Where are the electrons of the mendelevium atom?

The mendelevium atom has 101 electrons and a fixed nucleus, with H = Σᵢ(−½∇ᵢ² − 101/rᵢ) + W (continuum, nonrelativistic, atomic units), where W sums 1/rᵢⱼ over 5050 pairs. Let n count the electrons within R of the nucleus. Bound ⟨n⟩ in an exact ground state, of energy E, for R = 0.02, 0.067, 0.17, 0.46 and 3.5 bohr.

Bounds are rounded outwards (lower ones down, upper ones up). The gap and percentages come from the printed numbers.

The Hartree–Fock determinant [Rn] 5f¹⁴ 7s ²S gives E ≤ −32031. So for any number t, a lower bound L on H + tn gives, in the ground state, t⟨n⟩ ≥ L − E ≥ L + 32031. Smearing the 101 electrons to Gaussians of width s lowers their repulsion, and their difference from a screening charge (charges q shaped like exp(−r²/a²)) has a positive Coulomb energy. Dropping that square gives Onsager's inequality W ≥ Σᵢu(rᵢ) − D, with u(r) = maxₛ[Σq erf(r/√(a² + s²))/r − 1/(√(2π)s)] and D = ΣΣqq′/√(π(a² + a′²)). That leaves independent electrons, whose lowest levels we add up. At t = 0, (q, a) = (3.8, 0.021), (15.9, 0.078), (38.8, 0.24), (40, 0.78) gives D ≤ 12462.38 (the unrounded sum of self-energies near 274, 1293, 2502, 818 and cross terms near 844, 691, 220, 2758, 915, 2146). At a few radii, with one term for each Gaussian and the smeared electron's self-energy last, adding the terms as rounded:

r | best s | u(r) | screened charge 101 − ru
0.01 | 0.011 | 171 + 227 + 182 + 58 − 36 = 602 | 95.0
0.03 | 0.016 | 113 + 215 + 181 + 58 − 25 = 542 | 84.7
0.1 | 0.034 | 38.0 + 143.7 + 170.9 + 57.5 − 11.7 = 398.4 | 61.2
0.3 | 0.081 | 12.7 + 53.0 + 117.2 + 54.9 − 4.9 = 232.9 | 31.1
1 | 0.28 | 3.80 + 15.90 + 38.80 + 36.48 − 1.42 = 93.56 | 7.4
3 | 1.2 | 1.27 + 5.30 + 12.93 + 13.29 − 0.33 = 32.46 | 3.6
10 | 4.2 | 0.380 + 1.589 + 3.877 + 3.996 − 0.095 = 9.747 | 3.5

Lower bounds on the filled levels of −½∇² − 101/r + u are 1s² −4514.41, 2s² −802.94, 2p⁶ −781.30, 3s² −210.40, 3p⁶ −199.10, 3d¹⁰ −177.42, 4s² −55.98, 4p⁶ −50.51, 4d¹⁰ −40.10, 4f¹⁴ −25.59, 5s² −12.53, 5p⁶ −10.24, 5d¹⁰ −6.10, 6s² −2.06, 6p⁶ −1.50, 5f¹⁴ −1.15, 6d −0.79, so E ≥ −20063.89 − 12462.38 ≥ −32527. That gap, 496 or 1.5% of the upper bound's size, gets divided by t, so t can't be small, while a large t distorts the atom.

The term tn is a barrier of radius R for t > 0, which bounds the count from below, and a well for t < 0, which bounds it from above. The screening is refitted each time. The table has the best t tried from a round series, and, if that gives information, a smaller and a larger one.

R | t | L | count
0.02 | 1000 | −30582 | ≥ 1.4
0.02 | 2000 | −28830 | ≥ 1.6
0.02 | 5000 | −24985 | ≥ 1.4
0.02 | −1000 | −34681 | ≤ 2.7
0.02 | −2000 | −37086 | ≤ 2.6
0.02 | −5000 | −46593 | ≤ 3.0
0.067 | 200 | −30590 | ≥ 7.2
0.067 | 500 | −28034 | ≥ 7.9
0.067 | 1000 | −24948 | ≥ 7.0
0.067 | −200 | −34663 | ≤ 13.2
0.067 | −500 | −38319 | ≤ 12.6
0.067 | −1000 | −45759 | ≤ 13.8
0.17 | 70 | −30638 | ≥ 19.9
0.17 | 150 | −28682 | ≥ 22.3
0.17 | 300 | −25854 | ≥ 20.5
0.17 | −70 | −34598 | ≤ 36.7
0.17 | −150 | −37250 | ≤ 34.8
0.17 | −300 | −43028 | ≤ 36.7
0.46 | 30 | −30767 | ≥ 42.1
0.46 | 70 | −28756 | ≥ 46.7
0.46 | 150 | −26045 | ≥ 39.9
0.46 | −20 | −33764 | ≤ 86.7
0.46 | −50 | −35774 | ≤ 74.9
0.46 | −100 | −39924 | ≤ 79.0
3.5 | 15 | −31218 | ≥ 54.2
3.5 | 30 | −30085 | ≥ 64.8
3.5 | 70 | −27592 | ≥ 63.4
3.5 | −700 | −103226 | ≤ 101.8 (no information)

For the barrier of height 150 and radius 0.17, (q, a) = (3.3, 0.02), (11.1, 0.067), (41.5, 0.25), (42.8, 0.81) gives D ≤ 11037.53 and, per electron, the lower bounds 1s² −4417.85, 2s² −697.78, 2p⁶ −678.07, 3s² −157.50, 3p⁶ −139.67, 3d¹⁰ −102.50, 4s² −46.89, 4p⁶ −41.00, 4d¹⁰ −30.58, 4f¹⁴ −26.03, 5s² −10.96, 5p⁶ −8.72, 5d¹⁰ −5.01, 6s² −1.79, 5f¹⁴ −1.39, 6p⁶ −1.29, 6d −0.69, so H + tn ≥ −17643.51 − 11037.53 ≥ −28682. Hence ⟨n⟩ ≥ (−28682 + 32031)/150 ≥ 22.3. Keeping the screening of t = 0 would give only 21.2.

For the well of depth 150 and radius 0.17, (q, a) = (4.6, 0.023), (25.3, 0.097), (30.2, 0.23), (38.3, 0.72) gives D ≤ 14351.39 and, per electron, the lower bounds 1s² −4608.78, 2s² −903.07, 2p⁶ −879.87, 3s² −284.98, 3p⁶ −279.94, 3d¹⁰ −269.80, 4s² −56.64, 4p⁶ −50.55, 4f¹⁴ −47.25, 4d¹⁰ −40.38, 5s² −11.31, 5p⁶ −9.00, 5d¹⁰ −5.27, 6s² −1.87, 5f¹⁴ −1.65, 6p⁶ −1.38, 6d −0.78, so H + tn ≥ −22897.62 − 14351.39 ≥ −37250. Hence ⟨n⟩ ≤ (−37250 + 32031)/(−150) ≤ 34.8. Keeping the screening of t = 0 would give only 36.1.

Taking the best rows, and that the count lies between 0 and 101:

R | subshells with ⟨r⟩ < R | determinant's count | certified count | enclosed charge 101 − ⟨n⟩
0.02 | 1s | 2.0 | 1.6 to 2.6 | 98.4 to 99.4
0.067 | 1s 2s 2p | 10.1 | 7.9 to 12.6 | 88.4 to 93.1
0.17 | 1s 2s 2p 3s 3p 3d | 27.8 | 22.3 to 34.8 | 66.2 to 78.7
0.46 | 1s 2s 2p 3s 3p 3d 4s 4p 4d 4f | 59.9 | 46.7 to 74.9 | 26.1 to 54.3
3.5 | 1s 2s 2p 3s 3p 3d 4s 4p 4d 4f 5s 5p 5d 5f 6s 6p | 100.0 | 64.8 to 101.0 | 0.0 to 36.2

The intervals span 50%, 47%, 45%, 47% and 36% of the determinant's counts. On average at most 36.2 electrons lie beyond 3.5 bohr.